Critical couplings of the tail 1/r⁶ + 4/r¹² outside a hard core in two dimensions, from Birman–Schwinger traces

In the continuum in two dimensions, H = −∇² − g v(r) (ħ = 1, mass ½), with v(r) = 1/r⁶ + 4/r¹² outside a hard core at r = 1, where the wavefunction vanishes. Bound states with |m| = 1 appear at couplings g₁ < g₂ < …. Bound the first two from the sums Tₙ = Σⱼ gⱼ⁻ⁿ, then repeat for |m| = 2 and for |m| = 3.

Bounds are rounded outwards (lower ones down, upper ones up). Percentages come from the printed numbers.

At zero energy the decaying radial function is f/r, with f″ − f′/r = −g v f and f(∞) = 1. It fits the core when the Jost function D(g) = f(1) vanishes. In f = Σ(−g)ⁿfₙ, with f₀ = 1, the step from v fₙ to fₙ₊₁ turns r^(−p) into r^(2−p)/((p − 2)p). With D = Σ(−g)ⁿdₙ:

v f₀ = 1/r⁶ + 4/r¹²
f₁ = 1/(24r⁴) + 1/(30r¹⁰)
d₁ = 1/24 + 1/30 = 3/40 = 0.075
v f₁ = 1/(24r¹⁰) + 1/(5r¹⁶) + 2/(15r²²)
f₂ = 1/(1920r⁸) + 1/(1120r¹⁴) + 1/(3300r²⁰)
d₂ = 1/1920 + 1/1120 + 1/3300 = 423/246400 ≈ 0.001716721
v f₂ = 1/(1920r¹⁴) + 1/(336r²⁰) + 179/(46200r²⁶) + 1/(825r³²)
f₃ = 1/(322560r¹²) + 1/(120960r¹⁸) + 179/(28828800r²⁴) + 1/(792000r³⁰)
d₃ = 1/322560 + 1/120960 + 179/28828800 + 1/792000 = 65173/3459456000 ≈ 0.00001883909
d₄ ≈ 1.209967×10⁻⁷, d₅ ≈ 5.095978×10⁻¹⁰, d₆ ≈ 1.515087×10⁻¹²

Decimals are shown rounded, and later steps use unrounded values. D is the determinant Π(1 − g/gⱼ) of a positive kernel, so T₁ = d₁, T₂ = d₁T₁ − 2d₂, and so on by Newton's identities:

T₂ = 9/1600 − 423/123200 = 27/12320 ≈ 0.002191558
T₃ = 81/492800 − 1269/9856000 + 65173/1153152000 = 83/900900 ≈ 0.00009213009
T₄ ≈ 6.909757×10⁻⁶ − 3.762294×10⁻⁶ + 1.412932×10⁻⁶ − 4.839869×10⁻⁷ ≈ 4.076408×10⁻⁶
T₅ ≈ 1.823291×10⁻⁷, T₆ ≈ 8.176236×10⁻⁹

Positivity means Tₙ^(−1/n) < g₁ < Tₙ₋₁/Tₙ. By Bonferroni's inequalities, the first zero of D cut off at order n is a lower bound for odd n and an upper one for even n. A validated node count gives 22.280711 < g₁ < 22.280712, and brackets give each printed bound's relative error, from the middle of that interval.

n | Tₙ^(−1/n) | Tₙ₋₁/Tₙ | zero at order n
1 | 13.3 (40%) | none | 13.3 (40%)
2 | 21.36 (4.1%) | 34.3 (54%) | none
3 | 22.14 (0.63%) | 23.8 (6.8%) | 21.2 (4.9%)
4 | 22.255 (0.12%) | 22.61 (1.5%) | 22.41 (0.58%)
5 | 22.2755 (0.023%) | 22.358 (0.35%) | 22.2726 (0.036%)
6 | 22.2796 (0.0050%) | 22.300 (0.087%) | 22.28112 (0.0018%)

Four traces also define a 2×2 Ritz problem, (T₁ − gT₂)(T₃ − gT₄) = (T₂ − gT₃)², or g² − 232.9250g + 4726.671 = 0. Its roots G₁ ≈ 22.458 and G₂ ≈ 210.47 give g₁ ≤ 22.46, 1.8 times closer than T₃/T₄, and g₂ ≤ 211. Taking G₂⁻⁴ ≈ 5.10×10⁻¹⁰ out of T₄ raises that trace's bound from 22.25515 to g₁ ≥ 22.25584, which removes 2.7% of its error. Taking G₁⁻² ≈ 0.0019827 out of T₂ gives g₂ ≥ 69.1, which is 20% below the node count's g₂ ≈ 86.516.

For |m| = 2, the divisor is (p − 2)(p + 2):
v f₀ = 1/r⁶ + 4/r¹²
f₁ = 1/(32r⁴) + 1/(35r¹⁰)
d₁ = 1/32 + 1/35 = 67/1120 ≈ 0.05982143
v f₁ = 1/(32r¹⁰) + 43/(280r¹⁶) + 4/(35r²²)
f₂ = 1/(3072r⁸) + 43/(70560r¹⁴) + 1/(4200r²⁰)
d₂ = 1/3072 + 43/70560 + 1/4200 = 13243/11289600 ≈ 0.001173027
d₃ ≈ 0.00001143788, d₄ ≈ 6.675829×10⁻⁸
T₂ = 4489/1254400 − 13243/5644800 = 2783/2257920 ≈ 0.001232550
T₃ = 186461/2528870400 − 887281/12644352000 + 486806497/14186962944000 ≈ 0.00003787445
T₄ ≈ 2.265704×10⁻⁶ − 1.445814×10⁻⁶ + 6.842305×10⁻⁷ − 2.670332×10⁻⁷ ≈ 1.237087×10⁻⁶
Then g² − 302.5779g + 8267.343 = 0, so 29.985 ≤ g₁ ≤ 30.38 and, from T₂, 82 ≤ g₂ ≤ 273.

For |m| = 3, the divisor is (p − 2)(p + 4):
v f₀ = 1/r⁶ + 4/r¹²
f₁ = 1/(40r⁴) + 1/(40r¹⁰)
d₁ = 1/40 + 1/40 = 1/20 = 0.05
v f₁ = 1/(40r¹⁰) + 1/(8r¹⁶) + 1/(10r²²)
f₂ = 1/(4480r⁸) + 1/(2240r¹⁴) + 1/(5200r²⁰)
d₂ = 1/4480 + 1/2240 + 1/5200 = 251/291200 ≈ 0.0008619505
v f₂ = 1/(4480r¹⁴) + 3/(2240r²⁰) + 9/(4550r²⁶) + 1/(1300r³²)
f₃ = 1/(967680r¹²) + 1/(322560r¹⁸) + 1/(364000r²⁴) + 1/(1404000r³⁰)
d₃ = 1/967680 + 1/322560 + 1/364000 + 1/1404000 = 199/26208000 ≈ 7.593101×10⁻⁶
d₄ ≈ 4.074302×10⁻⁸
T₂ = 1/400 − 251/145600 = 113/145600 ≈ 0.0007760989
T₃ = 113/2912000 − 251/5824000 + 199/8736000 = 323/17472000 ≈ 0.00001848672
T₄ ≈ 9.243361×10⁻⁷ − 6.689589×10⁻⁷ + 3.796551×10⁻⁷ − 1.629721×10⁻⁷ ≈ 4.720602×10⁻⁷
Then g² − 376.1397g + 13086.23 = 0, so 38.152 ≤ g₁ ≤ 38.80 and, from T₂, 94 ≤ g₂ ≤ 338.

In these two cases node counts give g₁ ≈ 30.037 and 38.242, and g₂ ≈ 105.29 and 124.03, so g₂/g₁ goes from 3.88 to 3.51 and 3.24. Bargmann's 1/T₁ now falls short of g₁ by 44% and 48%, and T₂^(−1/2) by 5.2% and 6.1%. Since 38.80 < 69.1, the first |m| = 3 level binds before the second |m| = 1 level.